Free energy of a spin-1/2 Heisenberg cluster on an open chain of 8

Quantum spins a, b, c, d, e, f, g, h of size 1/2 have H = ΣJ S·S′ = a·b + b·c + c·d + d·e + e·f + f·g + g·h. With ħ and Boltzmann's constant 1, bound F = −T ln Z at T = 1/2.

Bounds are rounded outwards (lower ones down, upper ones up), and the gaps between them come from the printed numbers.

There are 2⁸ = 256 states. With X = S(S + 1) = 3/4, the means mₙ of Hⁿ over them are m₁ = 0, m₂ = ΣJ²XX′/3 = (7×(3/4)²)/3 = 21/16 and, with no triangles, m₃ = −ΣJ³XX′/6 = −(7×(3/4)²)/6 = −21/32. Exact integer traces give the next ones as 1137/256, −1635/256, 100101/4096, −460131/8192.

Adding angular momenta, b·(a + c) ≥ −1, d·(c + e) ≥ −1, f·(e + g) ≥ −1 and g·h ≥ −3/4, so H ≥ −15/4. Parallel spins give the ceiling 7/4.

Z/256 is the mean over the spectrum of φ(x) = exp(−2x), whose derivatives alternate in sign. A Gauss, Radau or Lobatto rule replaces the spectrum by a few weighted nodes with the same first K moments. It fixes none, one or both of those two ends as nodes, and the others are the roots of an orthogonal polynomial. By Hermite's remainder it overestimates Z if it has a node at −15/4, and otherwise underestimates it.
K = 2: Radau gives (7/82) φ(−15/4) + (75/82) φ(7/20) ≈ 154.3 + 0.5, so F ≥ −5.294.
   Radau gives (7/10) φ(−3/4) + (3/10) φ(7/4) ≈ 3.137 + 0.009, so F ≤ −3.345.
K = 3: Lobatto gives (7/198) φ(−15/4) + (112/153) φ(−3/8) + (87/374) φ(7/4) ≈ 63.92 + 1.55 + 0.01, so F ≥ −4.864.
   Gauss, from the roots of 16x² + 8x − 21, gives 0.3933996 φ((−1 − √22)/4) + 0.6066 φ((−1 + √22)/4) ≈ 6.768 + 0.096, so F ≤ −3.735.
K = 4: Radau, from the roots of 3248x² − 416x − 3549, gives (119/7281) φ(−15/4) + 0.4926 φ(−0.9832) + 0.49101 φ(1.111) ≈ 29.55 + 3.52 + 0.05, so F ≥ −4.523.
   Radau, from the roots of 112x² + 192x − 45, gives 0.2143 φ((−24 − 9√11)/28) + 0.6248 φ((−24 + 9√11)/28) + (51/317) φ(7/4) ≈ 10.03 + 0.41 + 0.005, so F ≤ −3.945.
K = 5: Lobatto, from the roots of 112x² + 112x − 75, gives (7/792) φ(−15/4) + 0.31051 φ((−14 − √721)/28) + 0.54605 φ((−14 + √721)/28) + (687/5104) φ(7/4) ≈ 15.980 + 5.746 + 0.218 + 0.004, so F ≥ −4.317.
   Gauss, from the roots of 1904x³ + 2632x² − 5127x − 2205, gives 0.1146 φ(−2.326) + 0.5317 φ(−0.3770) + 0.3537 φ(1.321) ≈ 12.01 + 1.13 + 0.03, so F ≤ −4.061.
K = 6: Radau, from the roots of x³ + 0.55859x² − 2.5872x − 0.25798, gives 0.005110 φ(−15/4) + 0.18575 φ(−1.8690) + 0.5133 φ(−0.09800) + 0.2958 φ(1.408) ≈ 9.24 + 7.80 + 0.62 + 0.02, so F ≥ −4.209.
   Radau, from the roots of 6720x³ + 18032x² − 3108x − 11295, gives 0.066225 φ(−2.6143) + 0.4043 φ(−0.8371) + 0.4226 φ(0.7681) + 0.1069 φ(7/4) ≈ 12.35 + 2.16 + 0.09 + 0.003, so F ≤ −4.113.

Twenty traces took 0.02 s. Gaps are relative to −T ln 256 − F, which is 1.37 at the last row's midpoint, and some odd K are skipped.
K | F ≥ | F ≤ | gap
6 | −4.209 | −4.113 | 7.0%
7 | −4.168 | −4.135 | 2.4%
8 | −4.1526 | −4.1432 | 0.69%
9 | −4.1476 | −4.1452 | 0.18%
10 | −4.14638 | −4.14584 | 0.039%
12 | −4.146033 | −4.146008 | 0.0018%
14 | −4.14601763 | −4.14601686 | 5.6×10⁻⁵%
For the lower bound at K = 6, the bond-by-bond floor −21/4 gives −4.424, and the floor −3.38 from a certified diagonalization gives −4.178.

Lieb's coherent-state bounds put Z/256 between those of classical spins of lengths S and S + 1. On this tree they are products of sinh(u)/u over bonds, where u is |J|/T times the two lengths. The shorter spins have u = 1/2 (×7) and the longer ones 9/2 (×7), so −10.84 ≤ F ≤ −2.91.

The susceptibility has χT = tr M²e^(−H/T)/Z, with M = ΣSᶻ. The same rules bound that trace, on the spectrum weighted by M², and it is divided by the opposite bound on Z. The mean of M² over all states is ΣX/3 = 2, that of M²H is (2/9)ΣJXX′ = 7/8, and higher powers of H give 41/16, 217/128, 213/32, 4747/2048. With K = 12:
T | F ≥ | F ≤ | χT ≥ | χT ≤
2 | −11.441 | −11.440 | 1.564 | 1.565
1 | −6.266 | −6.265 | 1.176 | 1.177
1/2 | −4.147 | −4.146 | 0.668 | 0.669
1/4 | −3.526 | −3.519 | 0.29 | 0.31
1/8 | −3.48 | −3.36 | 0.03 | 0.33